Certified bond orders and spin densities of a square pyramid in the Hubbard model

The five sites have one orbital each, and the eight bonds are 1–2–3–4–5, 1–4, 1–5, 2–5 and 3–5. The Hamiltonian is H = −t Σ hᵢⱼ + U Σ nᵢ↑nᵢ↓, where hᵢⱼ = Σσ (c†ᵢσ cⱼσ + h.c.) hops along a bond. Here t = 1 and U = 8, so energies are in units of t.

Consider the lowest state of this finite lattice model with three electrons and total spin S = Sᶻ = 1/2, or the equal mixture if there are several. We bound its expectation values of nine local operators X, such as h₁₅, Sᶻ₁, n₁↑n₁↓ and S₁·S₅. A bond's order is ⟨hᵢⱼ⟩/2.

Bounds are rounded outwards (lower ones down, upper ones up, after a tiny safety margin that can shift even round values). Ratios and percentages come from the printed numbers.

The one-electron levels are −3.236, 0 (twice), 1.236 and 2, so three free electrons leave an open shell, with one in the two orbitals at 0. A numerical eigenvector of spin 1/2 over 50 determinants shows that the lowest doublet has ⟨H⟩ ≤ −4.8909, against −4.0725 for the best determinant found, a correlation energy of 0.8184. So that doublet's ⟨X⟩ lies between the least and greatest values over all moments that obey its ceiling on ⟨H⟩, make ⟨A†B⟩ a positive semidefinite matrix, and have ⟨A†Z⟩ = 0 for Z = Σnᵢ − 3 and the total Sᶻ − 1/2 and S⁺. Operators that lead to an impossible sector are set to annihilate the state. They are also invariant under the eight permutations of the sites that preserve H. A and B run over 1, cᵢσ, nᵢ, nᵢ↑nᵢ↓, cᵢ↑cᵢ↓ and the spins Sᵢ and the families below, together with adjoints, spin-rotated images and i ↔ j.

level | added | moments | ⟨H⟩ ≥ | room under the ceiling | room/correlation energy | seconds for all X
1 | nᵢ↓cᵢ↑ on the 5 sites | 53 | −5.3314 | 0.4405 | 54% | 1
2 | Sᶻᵢcⱼ↑ + S⁻ᵢcⱼ↓ on the 8 bonds; Sᶻᵢcₖ↑ + S⁻ᵢcₖ↓ on the 2 pairs i, k two bonds apart | 137 | −4.9841 | 0.0932 | 11% | 2.8
3 | three-site density matrices, ρ ⪰ 0 on the 10 connected triples; nᵢcⱼ↑ on the 8 bonds; c†c and cc on all 10 pairs (the D, Q and G conditions) | 405 | −4.8911 | 0.0002 | 0.024% | 32
4 | stationarity conditions, ⟨[H, A†B]⟩ = 0, true of any eigenstate, for A and B of the form cᵢ↑ or nᵢ↓cᵢ↑ | 405 | −4.8911 | 0.0002 | 0.024% | 13

Each end of each interval on ⟨X⟩ has its own verified certificate.

X | level 1 | level 2 | level 3 | level 4 | symmetry-averaged trial state
h₁₂ | [0.48, 0.81] | [0.555, 0.702] | [0.6159, 0.6228] | [0.6191, 0.6196] | 0.6194
h₁₅ | [0.52, 0.91] | [0.686, 0.853] | [0.7777, 0.7852] | [0.7811, 0.7816] | 0.7814
h₁₅ − h₁₂ | [−0.27, 0.34] | [0.01, 0.27] | [0.1566, 0.1675] | [0.1617, 0.1624] | 0.1620
Sᶻ₁ | [0.063, 0.173] | [0.108, 0.145] | [0.1337, 0.1353] | [0.1342, 0.1344] | 0.1343
Sᶻ₅ | [−0.20, 0.25] | [−0.078, 0.068] | [−0.0399, −0.0347] | [−0.0375, −0.0371] | −0.0374
n₁↑n₁↓ | [0.000, 0.035] | [0.006, 0.028] | [0.0156, 0.0172] | [0.0165, 0.0167] | 0.0166
n₅↑n₅↓ | [−0.001, 0.100] | [0.003, 0.053] | [0.0215, 0.0239] | [0.0226, 0.0228] | 0.0227
S₁·S₂ | [−0.38, 0.08] | [−0.129, −0.033] | [−0.0706, −0.0672] | [−0.0694, −0.0686] | −0.0689
S₁·S₅ | [−0.199, −0.006] | [−0.142, −0.061] | [−0.1101, −0.1066] | [−0.1084, −0.1082] | −0.1083

Level 2 proves that ⟨h₁₅⟩ > ⟨h₁₂⟩. Level 3 proves that the spin density on site 5 is negative. Subtracting level 4's intervals of h₁₅ and h₁₂ would give [0.1615, 0.1625], 1.43 times as wide as bounding the difference itself.

A worse trial state raises the ceiling. At level 3 the interval for h₁₂ then grows like this:

ceiling raised by | room | interval | width/√room
0 | 0.0002 | [0.6159, 0.6228] | 0.49
0.0002 | 0.0004 | [0.6145, 0.6242] | 0.48
0.0006 | 0.0008 | [0.6124, 0.6262] | 0.49
0.003 | 0.0032 | [0.6055, 0.6330] | 0.49

From the first row to the third, the width goes as the room to the power 0.50, near the ½ expected if the least energy at fixed ⟨X⟩ is quadratic in ⟨X⟩.